A donor in a flat parabolic wire and a perpendicular magnetic field

The confinement has ω_x = 0.5, and B = 0.5 lies along z. In effective atomic units and without spin, H = ½(p + A)² + 0.125x² − 1/r, with A = (0, ½x). Enclose E, the second level with odd parity under (x, y) → (−x, −y), in the 2D continuum.

Bounds, including intermediate ones, are rounded outwards (lower ones down, upper ones up). Gaps and percentages come from the printed numbers.

Expanded, H = H₀ − 1/r with H₀ = ½p² + 0.25x² + ½x p_y. Its normal modes have Ω⁴ − 0.5Ω² = 0, or Ω = 0 and 0.7071. So its spectrum in the sector starts at E₀ ≈ 0.3536.

Giving 0.245p² to the attraction puts its level n = 3/2 at −(2/9)/0.49. Then H₀ − 0.245p² has Ω⁴ − 0.255Ω² = 0, or Ω = 0 and 0.50498, so it's at least 0.2524. Together, E ≥ −0.2012.

To prove E ≥ ε, show that H − ε has at most one negative eigenvalue. For a share t of the kinetic energy, write H − ε = [t(p² + λ²)/2 − 1/r] + W. The bracket is diagonal in the Sturmians, which are Coulomb functions with the common exponent λ and ⟨1/r⟩ = 1. Its entries are tλn − 1, with n = radial nodes + |m| + ½, so only the first few are negative. If W ≥ 0, then W ≥ WP(PWP)⁻¹PW for any projector P (Aronszajn), and with P on a few Sturmians that leaves a finite matrix. For one function φ, with w = ⟨s, Wφ⟩ on each Sturmian s, the determinant changes sign, so that one negative eigenvalue is lifted, if ⟨φ, Wφ⟩ + Σw²/(tλn − 1) < 0. Sturmians left out of a table have w = 0.

Take t = 0.28, λ = 1.5 and ε = −0.02. Then H₀ − 0.14p² has Ω⁴ − 0.36Ω² = 0, or Ω = 0 and 0.6, so it's at least 0.30000. That is at least ε + tλ²/2 = 0.295, so W ≥ 0. For the single Sturmian φ with n, m = 3/2, 1,
  Wφ = [1.62/r − 1.105 + 0.25x² + ½x p_y]φ.
The table has each operator's element between s and φ at λ = 1. By scaling, w is their sum with the weights −1.105/1.5 ≈ −0.73667, 0.25/1.5³ ≈ 0.074074 and 0.5/1.5 ≈ 0.33333, plus 1.62 for s = φ.
s (n, m) | overlap | x² | x p_y | w | tλn − 1 | w²/(tλn − 1)
3/2, 1 | 3/2 | 15/4 | 3/4 | 1.043 | −0.37 | −2.940
3/2, −1 | 0 | 15/8 | 0 | 0.1389 | −0.37 | −0.05214
5/2, 1 | −√3/2 | −15√3/4 | −√3/4 | 0.01251 | 0.05 | 0.0031
5/2, −1 | 0 | −15√3/8 | √3/4 | −0.09623 | 0.05 | 0.1852
7/2, 1 | 0 | 15√6/8 | 0 | 0.3402 | 0.47 | 0.2462
7/2, −1 | 0 | 15√6/16 | −√6/8 | 0.06804 | 0.47 | 0.0098
7/2, 3 | 0 | 21√10/16 | 3√10/8 | 0.7027 | 0.47 | 1.051
9/2, 1 | 0 | −3√10/8 | 0 | −0.08784 | 0.89 | 0.0087
9/2, −1 | 0 | −3√10/16 | 0 | −0.04392 | 0.89 | 0.0022
9/2, 3 | 0 | −3√70/16 | 0 | −0.1162 | 0.89 | 0.01517
The last column and ⟨φ, Wφ⟩ = 1.043 add up to −0.43 < 0. That lifts one of the two negative eigenvalues, so E ≥ −0.02.

Now P takes all Sturmians with n ≤ N. The upper bound is Rayleigh–Ritz's in the same shells, with its own λ, and both are checked in interval arithmetic.
N | functions | λ | t | lower | upper | gap/binding | seconds, given λ
3/2 | 2 | 1.5 | 0.27 | −0.01 | 0.66 | 4.3 | 0.01
5/2 | 4 | 1.1 | 0.35 | 0.07 | 0.61 | 3.5 | 0.01
7/2 | 8 | 1.5 | 0.19 | 0.104 | 0.45 | 2.2 | 0.01
11/2 | 18 | 0.8 | 0.37 | 0.162 | 0.281 | 0.77 | 0.01
15/2 | 32 | 0.8 | 0.35 | 0.173 | 0.234 | 0.39 | 0.02
21/2 | 60 | 1.2 | 0.185 | 0.183 | 0.214 | 0.20 | 0.03
29/2 | 112 | 1 | 0.235 | 0.1910 | 0.2017 | 0.069 | 0.06
41/2 | 220 | 2 | 0.071 | 0.1965 | 0.19883 | 0.015 | 0.08
57/2 | 420 | 2.5 | 0.046 | 0.19835 | 0.198551 | 0.0013 | 0.3
73/2 | 684 | 2.5 | 0.046 | 0.1985306 | 0.1985404 | 6.3e-5 | 0.9
With E₀ ≈ 0.35355339, the binding energy obeys 0.1550129 ≤ E₀ − E ≤ 0.1550228, and relative gaps use its lower end. The earlier lower bounds fall short of the best upper one by 258% (shared kinetic energy) and 141% (one-function projection).

Keeping only the lowest angular momenta, at N = 41/2 and the same λ, with t searched afresh:
max abs(m) | its weight in ψ at N = 73/2 (uncertified) | lower | upper
1 | 0.5098 | 0.00 | 0.59
3 | 0.3413 | 0.140 | 0.32
5 | 0.0964 | 0.172 | 0.256
7 | 0.0332 | 0.179 | 0.227
9 | 0.0120 | 0.183 | 0.213

The best Ritz function's moments (uncertified) are ⟨1/r⟩ ≈ 0.254, ⟨x²⟩ ≈ 0.945, ⟨y²⟩ ≈ 27.2 and ⟨L_z⟩ ≈ −0.117.

Other levels, bounded the same way:
sector | level | lower | upper | level − E ≥ | ≤
even m | 1 | −1.96628 | −1.96627 | −2.16483 | −2.16480
odd m | 1 | −0.10073 | −0.10072 | −0.29928 | −0.29925

Varying B:
B | E₀ | binding at least | at most
0.175 | 0.2649 | 0.10982 | 0.11016
0.35 | 0.3052 | 0.13074 | 0.13100
0.5 | 0.3536 | 0.15501 | 0.15503
0.7 | 0.4301 | 0.19248 | 0.19258